Intermediate Hamiltonians for a Woods–Saxon well

In the continuum in three dimensions, H = −21∇² + V(r), in MeV and fm, with V(r) = −50/(1 + e^((r − 2)/0.8)). Bound the lowest level E with ℓ = 0 and with ℓ = 1, by splitting off a solvable Coulomb Hamiltonian H₀ and projecting the rest on N functions. Errors, in brackets, are relative to the binding energy.

Bounds are rounded outwards (lower ones down, upper ones up), and the Sturmians' κ and Z in the safe direction. Errors come from the printed numbers.

Write H = H₀ + W with W > 0. By Cauchy–Schwarz, W ≥ Σ|i⟩(B⁻¹)ᵢⱼ⟨j| for any N functions, where Bᵢⱼ = ⟨i|1/W|j⟩. Bazley takes H₀'s lowest eigenstates, so the levels are bounded below by those of an N×N matrix, but capped at the first level of H₀ that is left out. Ritz's upper bound uses ⟨i|W|j⟩ in place of B⁻¹. Integrals and eigenvalues are enclosed in interval arithmetic, and errors are measured from the middle of a validated node count's interval. The tables give that matrix's lowest eigenvalue, the cap, and the resulting bounds.

For ℓ = 0, −15.69316 < E < −15.69315. The base potential −54/r leaves W = 54/r − 50/(1 + e^(1.25r − 2.5)). H₀'s levels begin −243/7, −243/28 and −27/7, and its first two reduced radial functions are r e^(−9r/7) and (1 − 9r/14)r e^(−9r/14). In the first, ⟨1/W⟩ ≈ 0.1500288, whose inverse 6.66539 replaces ⟨W⟩ ≈ 33.5334. For N = 2, with normalized functions, B ≈ [[0.1500288, −0.03319513], [−0.03319513, 0.1243695]] and B⁻¹ ≈ [[7.08372, 1.89070], [1.89070, 8.54520]].
N | matrix's lowest | cap | lower | Ritz
1 | −28.05 | −243/28 | −28.1 (79%) | −1.1 (93%)
2 | −27.76 | −27/7 | −27.8 (77%) | −8.7 (45%)
3 | −27.66 | −243/112 | −27.7 (77%) | −9.4 (40%)
4 | −27.62 | −243/175 | −27.7 (77%) | −9.6 (39%)
6 | −27.58 | −243/343 | −27.6 (76%) | −9.8 (38%)

The deeper base −250/r, tuned for N = 6, has the levels −15625/21, −15625/84 and −15625/189. In its lowest state, ⟨1/W⟩ ≈ 0.001071971, whose inverse 932.861 replaces ⟨W⟩ ≈ 1443.21. For N = 2, with normalized functions, B ≈ [[0.001071971, −0.0004379930], [−0.0004379930, 0.004820693]] and B⁻¹ ≈ [[968.827, 88.0245], [88.0245, 215.437]].
N | matrix's lowest | cap | lower | Ritz
1 | 188.8 | −15625/84 | −187 (1090%) | 700 (4560%)
2 | −4.39 | −15625/189 | −82.7 (427%) | 7.8 (150%)
3 | −16.026 | −15625/336 | −46.6 (197%) | −15.30 (2.5%)
4 | −16.084 | −625/21 | −29.8 (90%) | −15.44 (1.6%)
6 | −16.084 | −15.1846 | −16.09 (2.5%) | −15.45 (1.5%)
The cap sets the lower bound on E at N = 1, 2, 3 and 4.

Bound Coulomb states are not complete, but the Sturmians Sₙ, which are r e^(−κr) times Laguerre polynomials orthonormal in the weight 1/r, are. With a base −Z/r, they make H₀ + 21κ² diagonal, with entries 42κ(n + 1) − Z for n = 0, 1, …. Projecting W on Sₙ/r then proves E ≥ −21κ² if that diagonal plus B⁻¹ is positive, and no omitted entry is negative. Any Z ≥ 51 keeps W positive, and Z is taken about as large as the omitted entries allow. The Ritz column uses its own κ, at which −21κ² is its result. For N = 1, κ = 0.894 and Z = 74 give the entries −36.452 and 1.096, and B⁻¹ ≈ 36.4843 lifts the first to 0.032. For N = 2, κ = 0.8675 and Z = 109 give the entries −72.565, −36.13 and 0.305. Then B ≈ [[0.01366994, −0.001296433], [−0.001296433, 0.01248626]], and the sum [[1.31571, 7.67094], [7.67094, 44.7545]] has determinant 0.041.
N | κ | Z | lower | Sturmian Ritz | time
1 | 0.894 | 74 | −16.8 (7.1%) | −13.8 (12%) | 90 ms
2 | 0.8675 | 109 | −15.81 (0.74%) | −14.5 (7.6%) | 0.2 s
3 | 0.86539 | 145 | −15.727 (0.22%) | −15.54 (0.98%) | 0.4 s
4 | 0.86487 | 181 | −15.709 (0.10%) | −15.647 (0.29%) | 0.6 s
6 | 0.864491 | 254 | −15.6943 (0.0073%) | −15.677 (0.10%) | 1.0 s
From below, two Sturmians beat the best result with six bound states.

For ℓ = 1, −1.503 < E < −1.502. With the base −54/r, H₀'s levels begin −243/28, −27/7 and −243/112, and its first two reduced radial functions are r²e^(−9r/14) and (1 − 3r/14)r²e^(−3r/7). In the first, ⟨1/W⟩ ≈ 0.1747584, whose inverse 5.72219 replaces ⟨W⟩ ≈ 7.51403. For N = 2, with normalized functions, B ≈ [[0.1747584, 0.02174661], [0.02174661, 0.2039094]] and B⁻¹ ≈ [[5.79915, −0.618470], [−0.618470, 4.97010]].
N | matrix's lowest | cap | lower | Ritz
1 | −2.956 | −27/7 | −3.86 (157%) | −1.16 (23%)
2 | −2.973 | −243/112 | −2.98 (98%) | −1.17 (22%)
3 | −2.967 | −243/175 | −2.97 (98%) | −1.20 (20%)
4 | −2.961 | −27/28 | −2.97 (98%) | −1.21 (19%)
6 | −2.955 | −243/448 | −2.96 (97%) | −1.22 (19%)
The cap sets the lower bound on E at N = 1.

The deeper base −100/r, tuned for N = 6, has the levels −625/21, −2500/189 and −625/84. In its lowest state, ⟨1/W⟩ ≈ 0.0351735, whose inverse 28.4305 replaces ⟨W⟩ ≈ 35.1642. For N = 2, with normalized functions, B ≈ [[0.0351735, −0.00610871], [−0.00610871, 0.0564276]] and B⁻¹ ≈ [[28.9753, 3.13679], [3.13679, 18.0614]].
N | matrix's lowest | cap | lower | Ritz
1 | −1.331 | −2500/189 | −13.3 (785%) | 5.41 (460%)
2 | −2.188 | −625/84 | −7.45 (396%) | −0.60 (60%)
3 | −2.190 | −100/21 | −4.77 (217%) | −0.60 (60%)
4 | −2.192 | −625/189 | −3.31 (120%) | −0.67 (55%)
6 | −2.193 | −625/336 | −2.20 (46%) | −0.70 (53%)
The cap sets the lower bound on E at N = 1, 2, 3 and 4.

With Sturmians, the entries are 42κ(n + 2) − Z. For N = 1, κ = 0.429 and Z = 54 give the entries −17.964 and 0.054, and B⁻¹ ≈ 18.5171 lifts the first to 0.55. For N = 2, κ = 0.355 and Z = 59.4 give the entries −29.58, −14.67 and 0.24. Then B ≈ [[0.0286629, 0.0134006], [0.0134006, 0.0332291]], and the sum [[13.4146, −17.3388], [−17.3388, 22.4165]] has determinant 0.074.
N | κ | Z | lower | Sturmian Ritz | time
1 | 0.429 | 54 | −3.87 (158%) | none found | 0.1 s
2 | 0.355 | 59.4 | −2.65 (76%) | none found | 0.3 s
3 | 0.322 | 66 | −2.18 (45%) | none found | 0.4 s
4 | 0.3 | 75 | −1.89 (26%) | none found | 0.5 s
6 | 0.283 | 94 | −1.69 (12%) | none found | 0.6 s
From below, three Sturmians beat the best result with six bound states.